Bounds on ground-state correlations in the Kondo–Hubbard model on the chain at n = 5/6

Spin-½ electrons move on an infinite one-dimensional lattice. Each site i also has a localized spin ½, labelled i′. The bonds are j–(j+1). Each site has two bonds.

  H = −Σ_bonds t T_ij + Σ_sites [U d_i + J_K S_i·S_i′],

with T_ij = Σ_σ (c†_iσ c_jσ + h.c.), n_i = n_i↑ + n_i↓, d_i = n_i↑ n_i↓ and S_i the spin at i. Here t = 1, U = 8 and J_K = −2. There are n = 5/6 electrons per site, and e is the ground-state energy per site. What can be proved about ⟨d_0⟩ and ⟨S_0·S_0′⟩ and about other local means, in any ground state averaged over the translations and point symmetries of H?

Bounds and proved ranges are rounded outwards (lower ends down, upper ends up), and a tiny safety margin can shift even round values. Percentages and ratios come from the printed numbers.

Averaging also over spin rotations changes none of the means bounded here. The state's expectation values (moments) have the given density, and obey four more kinds of constraint. Minimizing and maximizing a mean over all symmetric moments that do so is a semidefinite program, whose dual certifies the range.

Positivity: ⟨O†O⟩ ≥ 0 for every O on one bond, and for all linear combinations of the following. Operators are taken from windows: those of radius 0 to 3, counted in bonds, around the site 0 hold 1, 3, 5 and 7 sites. The largest supplies c_i; {b_i, S_i′ c_i}. That of radius 2 supplies S_i; {n_i, n_i², S_i S_i′}; c_i c_i; c†_i c_j; c_i c_j; ñ_i c_j; S_i c_j; c†_i c_j c_j; S_i S_j; c†_i c_j c_k; ñ_i c_l. Here a pair i, j is a bond; a triple i, j, k is any three connected sites; l is two bonds from i; ñ_i = n_i − 1; b_iσ = (2n_i,−σ − 1)c_iσ. Adjoints and all spin components are included, and an index may be primed. These involve 721 moments and give e ≥ −0.9511.

Energy: a ground state lies below every trial state. Uncorrelated sites, filled at random so as to minimize just the on-site terms, have energy −5/12. A Fermi sea among frozen local spins in a quadrupled cell (a net spin of 0.41 per site, densities that differ by up to 0.31 on equivalent sites) gives e ≤ −0.7681. Matrix-product states of bond dimension 16, 40 and 100 give e ≤ −0.8731, −0.8825 and −0.8834. So the moments' energy is held below −0.8834.

Stationarity: ⟨[H, O]⟩ = 0 for every number-conserving O. A search among O of low degree gave 16 independent equations with no new moments, raising the bound to −0.9489.

Stability: the state is a ground state of H − μN for some chemical potential μ, so ⟨O†[H − μN, O]⟩ ≥ 0. This is imposed for linear combinations of one-site operators from the window of radius 2. Since μ is unknown, they have to conserve N. For Hermitian O it is the sum rule ⟨[O, [H, O]]⟩ ≥ 0, and with X_ij = Σ_σ (c†_iσ c_jσ + h.c.) n_i,−σ:
  O = n_0 gives 2⟨T_01⟩ ≥ 0;
  O = d_0 gives 2⟨X_01⟩ ≥ 0;
  O = Sᶻ_0 gives (4/3)⟨S_0·S_0′⟩ + 0.5⟨T_01⟩ ≥ 0.

The table has the proved ranges as constraints are added, and then as some are weakened again.
constraints | ⟨d_0⟩ | ⟨S_0·S_0′⟩ | seconds
single bonds and energy | 0.0012 to 0.1150 | −0.0012 to 0.2077 | 0.1
positivity and energy | 0.0038 to 0.0484 | 0.1343 to 0.2062 | 4
+ stationarity | 0.0115 to 0.0327 | 0.1428 to 0.2021 | 4
+ stability | 0.0115 to 0.0327 | 0.1598 to 0.2021 | 4
all four, with the mean-field ceiling −0.7681 | 0.0014 to 0.0502 | 0.1487 to 0.2076 | 4
no energy ceiling | 0.0000 to 0.4167 | −0.0001 to 0.2084 | 3
no energy ceiling and no stability | 0.0000 to 0.4167 | −0.5949 to 0.2084 | 3
For ⟨d_0⟩, stationarity narrows the range by 52%. With no ceiling it is 20 times as wide. For ⟨S_0·S_0′⟩, stationarity narrows the range by 18%, and stability then narrows it by 29%. With no ceiling it is 4.9 times as wide, and there stability cuts 74% of the range.

With all constraints, and P_ij = c†_i↑ c†_i↓ c_j↓ c_j↑ + h.c., the proved ranges are these, beside uncertified values.
mean | bonds apart | proved range | best trial state | mean field
⟨d_0⟩ | 0 | 0.0115 to 0.0327 | 0.0197 | 0.0128
⟨T_01⟩ | 1 | 0.573 to 0.804 | 0.670 | 0.468
⟨T_02⟩ | 2 | −0.224 to 0.366 | 0.160 | −0.011
⟨T_03⟩ | 3 | −0.471 to 0.354 | −0.116 | −0.117
⟨S_0·S_0′⟩ | 0 | 0.1598 to 0.2021 | 0.1857 | 0.2010
⟨S_0′·S_1′⟩ | 1 | −0.448 to 0.188 | −0.249 | −0.00001
⟨S_0·S_1⟩ | 1 | −0.302 to −0.060 | −0.225 | −0.043
⟨S_0·S_2⟩ | 2 | −0.345 to 0.170 | 0.029 | −0.007
⟨S_0′·S_2′⟩ | 2 | −0.634 to 0.250 | 0.015 | −0.008
⟨S_0·S_3⟩ | 3 | −0.413 to 0.250 | 0.009 | −0.027
⟨S_0′·S_3′⟩ | 3 | −0.671 to 0.250 | 0.038 | −0.00001
⟨n_0 n_1⟩ | 1 | 0.614 to 0.692 | 0.647 | 0.653
⟨n_0 n_2⟩ | 2 | 0.612 to 0.760 | 0.674 | 0.674
⟨n_0 n_3⟩ | 3 | 0.593 to 0.789 | 0.680 | 0.688
⟨P_01⟩ | 1 | 0.006 to 0.041 | 0.022 | 0.014
⟨P_02⟩ | 2 | −0.032 to 0.038 | 0.002 | 0.001

The sign of the spin correlation is antiferromagnetic for ⟨S_0·S_1⟩, and ferromagnetic for ⟨S_0·S_0′⟩, and left open for ⟨S_0′·S_1′⟩, ⟨S_0·S_2⟩, ⟨S_0′·S_2′⟩, ⟨S_0·S_3⟩ and ⟨S_0′·S_3′⟩. The ranges exclude the mean-field value of ⟨T_01⟩ and ⟨S_0·S_1⟩. The energy itself is known to 14% of the 0.4667 gained over the uncorrelated sites: −0.9489 ≤ e ≤ −0.8834.